Choosing moments to bound the energy of a seven-site cluster with 11 bonds in the Hubbard model

The seven sites have one orbital each, and the 11 bonds are 1–2–3–4–5–6, 1–3, 1–5, 1–6, 3–7, 4–7 and 5–7. The Hamiltonian is H = −t Σ hᵢⱼ + U Σ nᵢ↑nᵢ↓, where hᵢⱼ = Σσ (c†ᵢσ cⱼσ + h.c.) hops along a bond. Here t = 1 and U = 4, so energies are in units of t.

E₀ is the lowest energy of this finite lattice model with nine electrons. Which of 11 families of constraints raise a lower bound on it most cheaply?

Bounds are rounded outwards (lower ones down, upper ones up). Unless stated otherwise, gaps and percentages come from the printed numbers.

The one-electron levels are −3.301, −1.232, −1, 1 (twice), 1.353 and 2.180, so nine free electrons leave an open shell, with three in the two orbitals at 1, at a total of −8.07. With the interaction, the best determinant found gives E₀ ≤ 2.1240, and a Lanczos vector of spin 1/2 over 735 determinants gives E₀ ≤ 1.7101. Their difference, 0.4139, serves as the correlation energy.

A ground state chosen with total Sᶻ = ½ makes the matrix ⟨A†B⟩ positive semidefinite for A, B in any list of operators, and has ⟨A†(Σnᵢ − 9)⟩ = ⟨A†(Sᶻ − ½)⟩ = 0, so the least ⟨H⟩ under these conditions is a lower bound. The first list has 1, cᵢσ, nᵢ, nᵢ↑nᵢ↓, cᵢ↑cᵢ↓, the spins Sᵢ and their adjoints. Averaging over the four permutations of the sites that preserve H leaves 133 unknown moments, and the bound is −0.0458. No state has the optimal moments found. They make site 1 empty, single and double with probabilities p₀ = 0.000, p₁ = 1.000 and p₂ = 0.000, for which Cauchy–Schwarz limits √(⟨h₁₂⟩² + ⟨h₁₃⟩² + ⟨h₁₅⟩² + ⟨h₁₆⟩²) to √(8p₁)(√p₀ + √p₂) = 0.00, yet they have √(1.212² + 0.634² + 0.634² + 1.212²) = 1.93.

At site 4 the equations of motion are
  [c₄↑, H] = −c₃↑ − c₅↑ − c₇↑ + 4n₄↓c₄↑,
  [n₄↓c₄↑, H] = 4n₄↓c₄↑ − (n₄↓c₃↑ − S⁻₄c₃↓ + c†₃↓c₄↑c₄↓) − (n₄↓c₅↑ − S⁻₄c₅↓ + c†₅↓c₄↑c₄↓) − (n₄↓c₇↑ − S⁻₄c₇↓ + c†₇↓c₄↑c₄↓).
They suggest some of these 11 candidates, each taken together with adjoints, spin-rotated images and i ↔ j:
- Hubbard operators: nᵢ↓cᵢ↑ on the 7 sites
- bond hops: c†ᵢσ cⱼσ′ on the 11 bonds
- bond pairs: cᵢσ cⱼσ′ on the 11 bonds
- spin-dressed electrons: Sᶻᵢcⱼ↑ + S⁻ᵢcⱼ↓ on the 11 bonds
- charge-dressed electrons: nᵢcⱼ↑ on the 11 bonds
- pair-dressed holes: c†ⱼ↓cᵢ↑cᵢ↓ on the 11 bonds
- exchange operators: Sᵢ·Sⱼ on the 11 bonds
- assisted hops: Σσ (nᵢ,−σ − ½)c†ᵢσ cⱼσ on the 11 bonds
- distant spin dressings: Sᶻᵢcₖ↑ + S⁻ᵢcₖ↓ on the 10 pairs i, k two bonds apart
- two-site density matrices: ρ ⪰ 0 on the 11 bonds
- three-site density matrices: ρ ⪰ 0 on the 18 connected triples

Each round tries every candidate left. The table gives the share of the remaining gap that it closes, and in brackets the moments that it adds. Of those that close at least 2% and a third of the round's largest share, the best per added moment is kept. A row ends when its family is kept. We stop after six rounds. Figures for sets whose bounds aren't printed use unrounded values.

candidate | round 1 | round 2 | round 3 | round 4 | round 5 | round 6
Hubbard operators | 50% (54)
bond hops | 62% (327) | 37% (309) | 3% (243) | 3% (197) | 3% (157) | 4% (139)
bond pairs | 10% (169) | 0% (151) | 0% (122) | 0% (122) | <0.1% (100) | 11% (73)
spin-dressed electrons | 0% (256) | 72% (293)
charge-dressed electrons | 11% (237) | 34% (265) | 30% (405) | 26% (507)
pair-dressed holes | 20% (212) | 11% (268) | 11% (413) | 12% (520) | 23% (637)
exchange operators | 0% (77) | 0% (77) | <0.1% (67) | 0.2% (37) | 0.4% (37) | 0.2% (37)
assisted hops | 24% (305) | 25% (272) | 0.5% (254) | 0.3% (226) | 0.3% (179) | 1% (150)
distant spin dressings | 0% (209) | 10% (244) | 35% (421)
two-site density matrices | 18% (28) | 21% (0) | 3% (0) | 0.5% (0) | 1% (0) | 0.1% (0)
three-site density matrices | 63% (1098) | 58% (1044) | 39% (863) | 29% (800) | 23% (660) | 32% (512)

round | added | moments | largest block | seconds for the kept set | E₀ ≥ | gap/correlation energy
1 | Hubbard operators | 187 | 11 | 0.08 | 0.8351 | 211%
2 | spin-dressed electrons | 480 | 17 | 0.3 | 1.4615 | 60%
3 | distant spin dressings | 901 | 25 | 1.5 | 1.5485 | 39%
4 | charge-dressed electrons | 1408 | 34 | 4.2 | 1.5900 | 29%
5 | pair-dressed holes | 2045 | 43 | 6.7 | 1.6177 | 22%
6 | bond pairs | 2118 | 43 | 8.7 | 1.6281 | 20%

The spin-dressed electrons work together with the Hubbard operators: they raise the bound by under 0.001 in round 1, but by 0.6264 in round 2. Once the spin-dressed electrons are in, the gain from three-site density matrices falls from 0.512 to 0.097. Leaving one family out of the final set multiplies its gap by 2.1 (Hubbard operators), 3.8 (spin-dressed electrons), 1.60 (distant spin dressings), 1.54 (charge-dressed electrons), 1.47 (pair-dressed holes) and 1.13 (bond pairs).

Here are some uncertified moments of the optima found, beside the symmetry-averaged trial state's. Spin correlations are left out where the energy needn't fix them yet.

moment | round 1 | round 2 | round 6 | trial state
⟨n₁⟩ | 1.264 | 1.275 | 1.284 | 1.345
⟨n₂⟩ | 1.321 | 1.295 | 1.285 | 1.293
⟨n₃⟩ | 1.278 | 1.303 | 1.311 | 1.290
⟨n₄⟩ | 1.269 | 1.265 | 1.262 | 1.244
⟨n₁↑n₁↓⟩ | 0.272 | 0.325 | 0.333 | 0.372
⟨n₂↑n₂↓⟩ | 0.325 | 0.300 | 0.289 | 0.295
⟨n₃↑n₃↓⟩ | 0.297 | 0.341 | 0.352 | 0.348
⟨n₄↑n₄↓⟩ | 0.278 | 0.283 | 0.282 | 0.269
⟨h₁₂⟩ | 0.767 | 0.736 | 0.674 | 0.489
⟨h₁₃⟩ | 0.585 | 0.653 | 0.669 | 0.699
⟨h₂₃⟩ | 0.739 | 0.617 | 0.604 | 0.732
⟨h₃₄⟩ | 0.685 | 0.677 | 0.669 | 0.685
⟨h₄₇⟩ | 0.532 | 0.511 | 0.519 | 0.489
⟨S₁·S₂⟩ | – | −0.058 | −0.021 | 0.070
⟨S₁·S₃⟩ | – | −0.066 | −0.048 | −0.043
⟨S₂·S₃⟩ | – | −0.011 | 0.009 | −0.014
⟨S₃·S₄⟩ | – | −0.085 | −0.081 | −0.119

The mean occupations per one-electron orbital, each rounded on its own, are:

level | round 1 | round 2 | round 6 | trial state
−3.301 | 1.999 | 1.972 | 1.978 | 1.978
−1.232 | 1.990 | 1.928 | 1.917 | 1.919
−1.000 | 1.987 | 1.957 | 1.911 | 1.909
1.000 | 1.041 | 1.152 | 1.109 | 1.019
1.353 | 0.665 | 0.628 | 0.765 | 0.998
2.180 | 0.277 | 0.211 | 0.212 | 0.158

With the multipliers checked in interval arithmetic, the families kept give 1.6281 ≤ E₀ ≤ 1.7101. For other values of U, here is the bracket with the first list and Hubbard operators, and the share of it that one more family closes.

U | −8 | −2 | 1 | 2 | 8 | 16
E₀ ≤ | −36.134 | −14.370 | −5.366 | −2.872 | 10.213 | 26.568
E₀ ≥ | −37.701 | −14.984 | −5.579 | −3.378 | 9.013 | 25.135
bond hops | 23% | 51% | 45% | 39% | 34% | 31%
bond pairs | 0% | 0% | 0% | 0% | 0% | 0%
spin-dressed electrons | 19% | 39% | 72% | 70% | 73% | 72%
charge-dressed electrons | 41% | 50% | 33% | 31% | 40% | 45%
pair-dressed holes | 23% | 32% | 27% | 20% | 5% | 2%
exchange operators | 0% | 0% | 0% | 0% | 0% | 0%
assisted hops | 7% | 6% | 8% | 18% | 35% | 45%
distant spin dressings | 4% | 8% | 26% | 16% | 7% | 6%
two-site density matrices | 25% | 33% | 11% | 18% | 26% | 29%
three-site density matrices | 60% | 71% | 65% | 61% | 61% | 63%